Closed-walk bounds for the Γ-matrix Kitaev model on a four-coordinated tetragonal net, K = (1, 1)

Spins 3/2, each with five anticommuting Hermitian matrices Γ that square to 1, sit on an infinite four-coordinated tetragonal net. Its 3D cell has four sites (A1 to A4), and A4(0,0,−1) is A4 shifted by (0,0,−1) cells. Each cell's eight bonds form two symmetry classes:
class 1, K₁ = 1: A1–A2, A1–A3, A2–A4, A3–A4 (making squares)
class 2, K₂ = 1: A1–A4(0,0,−1), A1–A4(1,0,−1), A2–A3(0,1,0), A2–A3(1,1,0) (making chains)
A site uses a different Γ for each of its bonds in H = Σ K ΓᵢΓⱼ. Bound the ground-state energy per site, e, without assuming a flux sector.

Bounds are rounded outwards (lower ones down, upper ones up). Gaps come from the printed bounds.

Kitaev's mapping turns H into free Majorana fermions with conserved bond signs uᵢⱼ = −uⱼᵢ = ±1. For the best signs, e = −⟨|ε|⟩/2, averaged over the eigenvalues ε of Mᵢⱼ = iKuᵢⱼ. Row sums show |ε| ≤ 4. The moments μₙ = ⟨εⁿ⟩ count closed walks, and odd loops cancel against their reverses. Let w₁, w₂, w₃, w₄, w₅, w₆, w₇ be the mean product of iu around these loops, from −1 (π flux) to 1:
w₁: A1–A2–A4–A3, one square a cell
w₂: A1–A3–A2(0,−1,0)–A3(1,0,0)–A1(1,0,0)–A4(1,0,−1), four hexagons a cell
w₃: A1–A2–A4–A1(0,0,1)–A4(1,0,0)–A3(1,0,0)–A2(0,−1,0)–A3, eight octagons a cell
w₄: A1–A2–A3(1,1,0)–A2(1,0,0)–A1(1,0,0)–A3(1,0,0)–A2(0,−1,0)–A3, four octagons a cell
w₅: A1–A2–A3(0,1,0)–A1(0,1,0)–A4(0,1,−1)–A3(0,1,−1)–A2(0,0,−1)–A4(0,0,−1), four octagons a cell
w₆: A1–A2–A4–A1(0,0,1)–A4(1,0,0)–A3(1,0,0)–A1(1,0,0)–A4(1,0,−1), four octagons a cell
w₇: A1–A2–A3(0,1,0)–A1(0,1,0)–A4(1,1,−1)–A3(1,1,−1)–A2(0,0,−1)–A4(0,0,−1), two octagons a cell
With ΣK² = 4 at A1,
  μ₂ = 4
  μ₄ = 28 + 2w₁
  μ₆ = 232 + 36w₁ + 12w₂
  μ₈ = 2094 + 504w₁ + 288w₂ + 32w₃ + 16w₄ + 16w₅ + 16w₆ + 8w₇

Cauchy–Schwarz gives e ≥ −√μ₂/2 ≥ −1.0000. An even polynomial that touches t = |ε| from above at 3/2 and 3 uses more:
  8019 + 6075t² − 432t⁴ + 16t⁶ − 13122t = (2t − 3)²(t − 3)²(99 + 36t + 4t²) ≥ 0.
Averaging gives 13122⟨|ε|⟩ ≤ 23935 − 288w₁ + 192w₂, which is at most 24415, at w₁ = −1 and w₂ = 1. So e ≥ −24415/26244 > −0.9304.

For a trial sector, take u = 1 along each bond as listed, but −1 on A1–A3, repeated in every cell. Then w₁ = −1, w₂ = 1, w₃ = −1, w₄ = 1, w₅ = −1, w₆ = −1 and w₇ = −1, and this sector has μ₄ = 26 and μ₆ = 208. Hölder's inequality gives e ≤ −√(μ₂³/μ₄)/2 ≤ −0.7844, and polynomials under |ε| of degree 8, 12 and 32 give −0.8813, −0.9048 and −0.9174. An uncertified band sum is −0.9182.

Any even polynomial above |ε| on [0, 4] bounds e from below once every loop is given its worst flux. A linear program picks one of each degree, and Sturm's theorem checks it. An entry keeps the bound of an earlier polynomial, of the same or a lower degree, where that is higher. The last two columns describe the uncertified optimum, and like the gap they use the loop relations.
degree | loop types | e ≥ | with loop relations | relative gap to −0.9174 | touches at t | w₁, w₂, w₃, w₄
2 | 0 | −1.0000 | −1.0000 | 9.0% | 2.0 | –
4 | 1 | −0.9619 | −0.9619 | 4.9% | 1.8, 4.0 | −1
6 | 2 | −0.9292 | −0.9292 | 1.3% | 1.3, 2.9 | −1, 1
8 | 7 | −0.9278 | −0.9262 | 0.96% | 1.3, 2.8, 4.0 | −1, 1, −1, 1
10 | 17 | −0.9270 | −0.9217 | 0.47% | 1.1, 2.3, 3.1 | −1, 1, −1, 1
12 | 59 | −0.9270 | −0.9210 | 0.39% | 1.1, 2.1, 3.1, 4.0 | −1, 1, −1, 1
14 | 262 | −0.9270 | −0.9197 | 0.25% | 1.0, 1.8, 2.7, 3.2 | −1, 1, −1, 1
Loops of types 1 and 4 merge into one of type 6, whose sign is their product. That relation requires −w₁ − w₄ − w₆ ≤ 1. Without the relations, the optimum at degree 8 has w₁ = −1, w₄ = −1 and w₆ = −1, which makes the left side 3.

The best lower bound is the table's entry for degree 14 with loop relations, from a separate polynomial that isn't printed. So −0.9197 ≤ e ≤ −0.9174. At degree 14 with the loop relations, w₁ ≥ −0.86 would force e ≥ −0.9172, so over 93% of those squares have π flux; and w₂ ≤ 0.82 would force e ≥ −0.9173, so over 91% of those hexagons have zero flux; and w₃ ≥ −0.8 would force e ≥ −0.9173, so over 90% of those octagons have π flux. Only w₁, w₂ and w₃ were tested in this way.